The hyperfine ground state of an organic radical with 15 nuclei

A spin 1/2, S₁, has H = Σ A S₁·I (model values, MHz) with 2 × ²H (I = 1, A = 24), 4 × ¹H (I = 1/2, A = 15), 3 × ²H (I = 1, A = −2) and 6 × ¹⁹F (I = 1/2, A = −60). Bound the lowest energy E₀.

Bounds are rounded outwards (lower ones down, upper ones up), term by term in the sums for δ. Errors come from the printed bounds.

E₀ is at least the sum of the minima of H's parts, and for spins a ≤ b a dot product lies between −a(b+1) and ab. Nucleus by nucleus, E₀ ≥ −2×24×(1/2)×(1 + 1) − 4×15×(1/2)×(1/2 + 1) − 3×2×(1/2)×1 − 6×60×(1/2)×(1/2) = −186.

Call the groups' total spins S₂ to S₅. A star of bonds has no sign problem, so by Perron–Frobenius the ground state has each at its largest size, K = 2×1 = 2 for S₂, 4×1/2 = 2 for S₃, 3×1 = 3 for S₄ and 6×1/2 = 3 for S₅. Lieb–Mattis gives its total spin, S = |2 + 2 − 3 − 3 − 1/2| = 5/2. The collinear state gives E₀ ≤ −(1/2)×(24×2 + 15×2 + 2×3 + 60×3) = −132, and group by group E₀ ≥ −24×(1/2)×(2 + 1) − 15×(1/2)×(2 + 1) − 2×(1/2)×3 − 60×(1/2)×3 = −151.5.

Slice the couplings into nested layers, each with one coupling to a sum of spins S(…):
  9 S₁·S₂ ≥ −9×(1/2)×(2 + 1) = −13.5
  15 S₁·S(2,3) ≥ −15×(1/2)×(4 + 1) = −37.5
  −2 S₁·S₄ ≥ −2×(1/2)×3 = −3
  −60 S₁·S₅ ≥ −60×(1/2)×3 = −90
So E₀ ≥ −144.

The negative couplings give at least −93, and the positive ones can be treated better. For spin 1/2 and A > 0 the ground state has every group up and the central spin down, mixed with single flip-flops. Its energy is −ΣAK/2 − δ, where the secular equation reads δ = Σ A²K/(2ΣAK + 2δ − A). Here 2ΣAK = 156 and A²K = 24²×2 = 1152, 15²×2 = 450. The right side falls with δ, so upper and lower bounds alternate, starting from half the largest A:
  δ ≤ 12 gives δ ≥ 1152/156 + 450/165 ≥ 7.38 + 2.72 = 10.1
  δ ≥ 10.1 gives δ ≤ 1152/152.2 + 450/161.2 ≤ 7.57 + 2.8 = 10.37
  δ ≤ 10.37 gives δ ≥ 1152/152.74 + 450/161.74 ≥ 7.542 + 2.782 = 10.324
  δ ≥ 10.324 gives δ ≤ 1152/152.648 + 450/161.648 ≤ 7.547 + 2.784 = 10.331
So E₀ ≥ −93 − (156/4 + 10.331) = −142.331.

From above, couple spins of sizes a and b to c (a ⊗ b → c), step by step. In a coupled state Sᵢ acts as gᵢS(X) (projection theorem), with g = 1 at first. Joining X to Y adds the energy G times the product S(X)·S(Y), where G = Σ A gᵢgⱼ over the bonds between them:
  Align S(1,5) to 7/2: g = 1/7 for spin 1/2 and 6/7 for spin 3, inner bonds −60×1.5 = −90.
  Align S(2,3) to 4: g = 1/2.
  S(1,5) with S(2,3), 7/2 ⊗ 4 → 1/2: product (0.75 − 15.75 − 20)/2 = −17.5, G = 24×(1/7)×(1/2) + 15×(1/7)×(1/2) = 39/14, energy −48.75; g scales by (15.75 − 17.5)/0.75 = −7/3 and 10/3.
  S(1,2,3,5) with S₄, 1/2 ⊗ 3 → 5/2: product (8.75 − 0.75 − 12)/2 = −2, G = −2×(−1/3) = 2/3, energy −4/3.
So E₀ ≤ −90 − 48.75 − 4/3 = −1681/12, with S = 5/2.

Diagonalizing 215 states certifies −140.899 ≤ E₀ ≤ −140.898 MHz. Measured from the upper end, and relative to the 8.898 that it gains below the collinear state, the errors are 507% for nuclei, 119% for groups, 35% for layers, 16% for δ and 9.2% for the coupled state. At total Sᶻ = 5/2, ⟨Sᶻ⟩ ≈ 0.268 for S₁, −1.097 for S₂, −1.167 for S₃, 2.800 for S₄ and 1.695 for S₅, which add up to it apart from rounding.